26 free fermions in a floor plan of seven rectangles

A · · ·
B C D E
F · G ·

The lettered columns are 1, 2, 3 and 3 wide, and the rows, from the top, 1, 2 and 3 high. Spinless fermions fill the lowest 26 levels λₙ of the continuum −∇² in their union, which has hard walls. Bound each level and the total energy. How evenly do they spread?

Bounds are rounded outwards (lower ones down, upper ones up). Gaps and percentages come from the printed bounds.

With area 31, the Li–Yau bound on the sum is 2π×26²/31 ≥ 137.0. Cutting the region into rectangles, and freeing each side that isn't entirely wall, lowers every level. A rectangle's levels are π² times the sum of (half-waves/length)² along x and y:

piece | size | hard on | levels/π²
A | 1×1 | left, right, top | 1 + (1/2)² = 5/4; too high: 1 + (3/2)² = 13/4
B | 1×2 | left | (1/2)² + 0 = 1/4; (1/2)² + (1/2)² = 1/2; (1/2)² + 1 = 5/4; too high: (3/2)² + 0 = 9/4
C | 2×2 | bottom, top | 0 + (1/2)² = 1/4; (1/2)² + (1/2)² = 1/2; 0 + 1 = 1; (1/2)² + 1 = 5/4; 1 + (1/2)² = 5/4; too high: 1 + 1 = 2
D | 3×2 | top | 0 + (1/4)² = 1/16; (1/3)² + (1/4)² = 25/144; (2/3)² + (1/4)² = 73/144; 0 + (3/4)² = 9/16; (1/3)² + (3/4)² = 97/144; (2/3)² + (3/4)² = 145/144; 1 + (1/4)² = 17/16; too high: 0 + (5/4)² = 25/16
E | 3×2 | right, bottom, top | (1/6)² + (1/2)² = 5/18; (1/2)² + (1/2)² = 1/2; (5/6)² + (1/2)² = 17/18; (1/6)² + 1 = 37/36; (1/2)² + 1 = 5/4; too high: (7/6)² + (1/2)² = 29/18
F | 1×3 | left, right, bottom | 1 + (1/6)² = 37/36; 1 + (1/2)² = 5/4; too high: 1 + (5/6)² = 61/36
G | 3×3 | left, right, bottom | (1/3)² + (1/6)² = 5/36; (1/3)² + (1/2)² = 13/36; (2/3)² + (1/6)² = 17/36; (2/3)² + (1/2)² = 25/36; (1/3)² + (5/6)² = 29/36; 1 + (1/6)² = 37/36; (2/3)² + (5/6)² = 41/36; 1 + (1/2)² = 5/4; too high: (1/3)² + (7/6)² = 53/36

Hard partitions raise every level:

piece | size | levels/π²
A | 1×1 | too high: 1 + 1 = 2
BCDE | 9×2 | (1/9)² + (1/2)² = 85/324; (2/9)² + (1/2)² = 97/324; (1/3)² + (1/2)² = 13/36; (4/9)² + (1/2)² = 145/324; (5/9)² + (1/2)² = 181/324; (2/3)² + (1/2)² = 25/36; (7/9)² + (1/2)² = 277/324; (1/9)² + 1 = 82/81; (8/9)² + (1/2)² = 337/324; (2/9)² + 1 = 85/81; (1/3)² + 1 = 10/9; (4/9)² + 1 = 97/81; 1 + (1/2)² = 5/4; (5/9)² + 1 = 106/81; (2/3)² + 1 = 13/9; (10/9)² + (1/2)² = 481/324; too high: (7/9)² + 1 = 130/81
F | 1×3 | 1 + (1/3)² = 10/9; 1 + (2/3)² = 13/9; too high: 1 + 1 = 2
G | 3×3 | (1/3)² + (1/3)² = 2/9; (1/3)² + (2/3)² = 5/9; (2/3)² + (1/3)² = 5/9; (2/3)² + (2/3)² = 8/9; (1/3)² + 1 = 10/9; 1 + (1/3)² = 10/9; (2/3)² + 1 = 13/9; 1 + (2/3)² = 13/9; too high: (1/3)² + (4/3)² = 17/9

Crouzeix–Raviart levels μₙ on triangles of diameter at most h give 1/λₙ ≤ 1/μₙ + (0.1893h)² (Liu). This proves λ₃₀ ≥ 16, which lets the Lehmann–Goerisch method turn 29 piecewise polynomial Ritz functions into lower bounds. Level by level, there are four lower bounds and two upper ones:

n | ≥ cut | ≥ enclosing 9×6 box | ≥ Liu | ≥ Lehmann | ≤ Ritz | ≤ partitioned
1 | 0.61 | 0.39 | 1.31 | 1.31845 | 1.31846 | 2.20
2 | 1.37 | 0.76 | 2.33 | 2.33682 | 2.33683 | 2.59
3 | 1.71 | 1.21 | 2.75 | 2.77014 | 2.77016 | 2.96
4 | 2.46 | 1.37 | 3.21 | 3.22723 | 3.22724 | 3.57
5 | 2.46 | 1.58 | 3.89 | 3.92518 | 3.92519 | 4.42
6 | 2.74 | 2.19 | 4.36 | 4.38225 | 4.38226 | 5.49
7 | 3.56 | 2.22 | 5.10 | 5.13973 | 5.13974 | 5.49
8 | 4.66 | 2.58 | 5.31 | 5.35272 | 5.35273 | 5.52
9 | 4.93 | 2.95 | 6.23 | 6.27948 | 6.27950 | 6.86
10 | 4.93 | 3.04 | 7.19 | 7.25065 | 7.25067 | 8.44
11 | 4.93 | 3.32 | 7.43 | 7.49348 | 7.49350 | 8.78
12 | 5.00 | 3.56 | 7.91 | 7.99129 | 7.99132 | 10.00
13 | 5.55 | 4.14 | 9.11 | 9.25675 | 9.25688 | 10.27
14 | 6.64 | 4.41 | 9.55 | 9.64474 | 9.64477 | 10.36
15 | 6.85 | 4.50 | 9.82 | 9.94307 | 9.94313 | 10.97
16 | 7.95 | 4.66 | 10.04 | 10.16115 | 10.16121 | 10.97
17 | 9.32 | 4.87 | 10.53 | 10.65476 | 10.65480 | 10.97
18 | 9.86 | 5.48 | 10.69 | 10.81278 | 10.81281 | 10.97
19 | 9.93 | 5.48 | 10.83 | 10.95103 | 10.95109 | 11.82
20 | 10.14 | 5.51 | 11.36 | 11.50357 | 11.50367 | 12.34
21 | 10.14 | 6.24 | 11.64 | 11.78069 | 11.78079 | 12.92
22 | 10.14 | 6.33 | 12.23 | 12.38840 | 12.38856 | 14.26
23 | 10.48 | 6.85 | 12.80 | 12.96584 | 12.96606 | 14.26
24 | 11.24 | 6.97 | 13.21 | 13.39443 | 13.39468 | 14.26
25 | 12.33 | 7.06 | 13.50 | 13.67983 | 13.68018 | 14.26
26 | 12.33 | 7.34 | 14.14 | 14.34629 | 14.34679 | 14.66

Below, bracketing sums the cut and partitioned columns, and the finer Liu row and the last row sum theirs. The other rows are separate runs. Rows with a polynomial degree use Lehmann–Goerisch and Ritz, on meshes that are plain or graded towards the re-entrant corners. Liu's totals are compared with the last upper bound.

method | size | total ≥ | total ≤ | gap/upper | time
bracketing | 7 and 4 pieces | 172 | 240 | 28% | –
Liu, h = 0.56 | 700 edges | 188.3 | – | 14% | 0.2 s
Liu, h = 0.14 | 11728 edges | 216.4 | – | 1.2% | 3.9 s
degree 2 | 205 functions | no bound, as Ritz value 29 is 16.87 | 227.8 | – | 30 ms
degree 3 | 493 functions | 215.5 | 219.7 | 1.9% | 0.1 s
degree 3, graded | 919 functions | 217.2 | 219.4 | 1.0% | 0.2 s
degree 5, graded | 3861 functions | 218.9507 | 218.9531 | 0.0011% | 0.8 s

A uniform gas would have 0.839 particles per unit area. The trial determinant has these densities, uncertified and rounded one by one:

0.34    ·    ·    ·
0.84 0.89 0.98 0.81
0.63    · 0.86    ·